⁶⁵Zn in the p3/2–f5/2–p1/2 shell model with a quadrupole force, spin 1/2

⁶⁵Zn is modelled as two protons and seven neutrons outside an inert ⁵⁶Ni core, in the finite basis of the orbits 1p3/2, 0f5/2 and 1p1/2 at ε = 0, 0.8 and 1.1 MeV. They interact only through the force −0.1 MeV·(r₁r₂/b²)² P₂(cos θ₁₂) between distinct nucleons, for oscillator orbitals of length b. Bound E, the lowest of the 572 levels with spin I = 1/2.

After allowing for any numerical error, bounds are rounded outwards (lower ones down, upper ones up). Gaps come from the printed numbers, and each set of other percentages is rounded to sum to 100%, counting any unlisted rest.

Diagonal elements of the interaction V, in MeV:
p3/2–p3/2, J = 0…3: −0.41, −0.08, 0.24, −0.08
p3/2–f5/2, J = 1…4: −0.35, 0.10, 0.20, −0.15 (T = 0) and −0.30, −0.01, 0.31, −0.08 (T = 1)
p3/2–p1/2, J = 1, 2: −0.41, −0.08 (T = 0) and 0.41, 0.08 (T = 1)
f5/2–f5/2, J = 0…5: −0.46, −0.30, −0.05, 0.19, 0.23, −0.17
f5/2–p1/2, J = 2, 3: 0.06, −0.28 (T = 0) and −0.06, 0.28 (T = 1)
p1/2–p1/2, J = 0, 1: 0, 0
Between J = 0 pairs in p3/2, f5/2, p1/2, V ≈ [−0.41, −0.10, −0.57; −0.10, −0.46, −0.48; −0.57, −0.48, 0].

Average over all determinants of protons (p3/2)², neutrons (p3/2)⁴ (f5/2)³. Pair counts times means of the unrounded V, isospin 0 then 1, are 5·(−0.081) + 10·0.135 for p3/2–p3/2, 3·(−0.020) + 15·0.020 for p3/2–f5/2 and 3·0.093 for f5/2–f5/2. With Σε = 2.4, this centroid, taken without regard to spin, is 3.86.

H is the sum over 36 pairs of V + (ε₁ + ε₂)/8, whose lowest eigenvalues, with their (J, T), are at least −0.919 (0, 1), −0.886 (1, 0), −0.734 (1, 0) and −0.614 (2, 0). So E ≥ 36·(−0.919) ≥ −33.09. By Sasaki's bound one pair state holds at most (9 − 1)/2 = 4 pairs, so filling the multiplets gives E ≥ 12·(−0.919) + 12·(−0.886) + 12·(−0.734) ≥ −30.47.

Minimizing ⟨H⟩ over two-body density matrices that obey necessary conditions gives a lower bound. Coupled to good angular momentum, the matrix has 63 entries, with ⟨I²⟩ = 3/4 and ⟨T²⟩ ≥ 35/4. D, Q and G require ⟨O†O⟩ ≥ 0 for O = aa, a†a† and a†a, and T1 and T2 require ⟨O†O + OO†⟩ ≥ 0 for a†a†a† and a†a†a, in blocks labelled by the rank and isospin of O. Where a row's optimum clearly violates a block not yet imposed, one is named. The last row gives up isospin averaging, to fix exactly Z = 2 valence protons.
conditions | blocks, largest size | E ≥ | gap | violated eigenvalue | time
D | 10, 5 | −22.14 | 755% | G(1, 0): −4.3 | 30 ms
DQ | 20, 5 | −21.98 | 750% | G(1, 0): −3.5 | 50 ms
DG | 22, 8 | −4.88 | 188% | T2(3/2, 1/2): −0.22 | 70 ms
DQG | 32, 8 | −4.88 | 188% | T2(3/2, 1/2): −0.22 | 70 ms
+T1 | 45, 22 | −3.70 | 149% | T2(3/2, 1/2): −0.15 | 0.2 s
+T2 | 60, 66 | −1.91 | 90% | – | 0.9 s
+sharp Z | 64, 130 | −0.62 | 47% | – | 13 s
From above, diagonalization (6,457 states, 2 s) gives 0.82. So −0.62 ≤ E ≤ 0.82 MeV, with the lower bound from the +sharp Z row, whose own certificate isn't printed. Gaps to that upper bound are shares of 3.04 MeV, the trial state's gain below the centroid.

In the trial state, the DQG certificate's squares make up its gap of 5.70 MeV (G 59%, D 41%). Of its 12 G blocks, these matter most. Listed, from unrounded values, are the lowest eigenvalue at the DQ optimum, the MeV lost if the block is dropped, its squares' value in the trial state, and the main transitions in its leading square (where that is well determined).
block | eigenvalue | loss | value | transitions
(1, 0) | −3.50 | 2.6 | 0.40 | 61% f5/2→p3/2, 31% p3/2→p3/2, 4% p1/2→p1/2
(1, 1) | −0.87 | 0.49 | 1.71 | 35% p1/2→p1/2, 30% f5/2→p3/2, 15% f5/2→f5/2
(0, 0) | 2.00 | 0.32 | 0.26 | –
(2, 0) | −3.29 | 0.18 | 0.40 | 43% f5/2→p3/2, 22% f5/2→f5/2, 12% f5/2→p1/2
(3, 0) | −3.10 | 0.13 | 0.44 | 48% p1/2→f5/2, 20% f5/2→p1/2, 19% f5/2→f5/2
(5, 0) | −0.17 | 0.023 | 0.08 | 100% f5/2→f5/2
(4, 0) | −0.87 | 0.010 | 0.04 | 93% f5/2→p3/2, 5% p3/2→f5/2

The orbits' occupations (uncertified), and the number of pairs in the fullest J = 0 isotriplet:
optimum | p3/2 | f5/2 | p1/2 | pairs
DQ | 3.95 | 3.05 | 2.00 | 24.92
DQG | 3.39 | 4.50 | 1.11 | 2.14
+T1 | 3.56 | 4.64 | 0.81 | 1.57
+T2 | 4.07 | 4.37 | 0.56 | 1.36
diagonalization | 3.87 | 3.52 | 1.61 | 1.30

With ⟨H⟩ ≤ 0.82 added, the last rung proves that the lowest state has, on average, 2.34 to 5.86 nucleons in p3/2, 2.22 to 5.81 in f5/2 and 0.06 to 2.32 in p1/2. So p3/2 holds at least 0.14 fewer than the 6 of simple filling.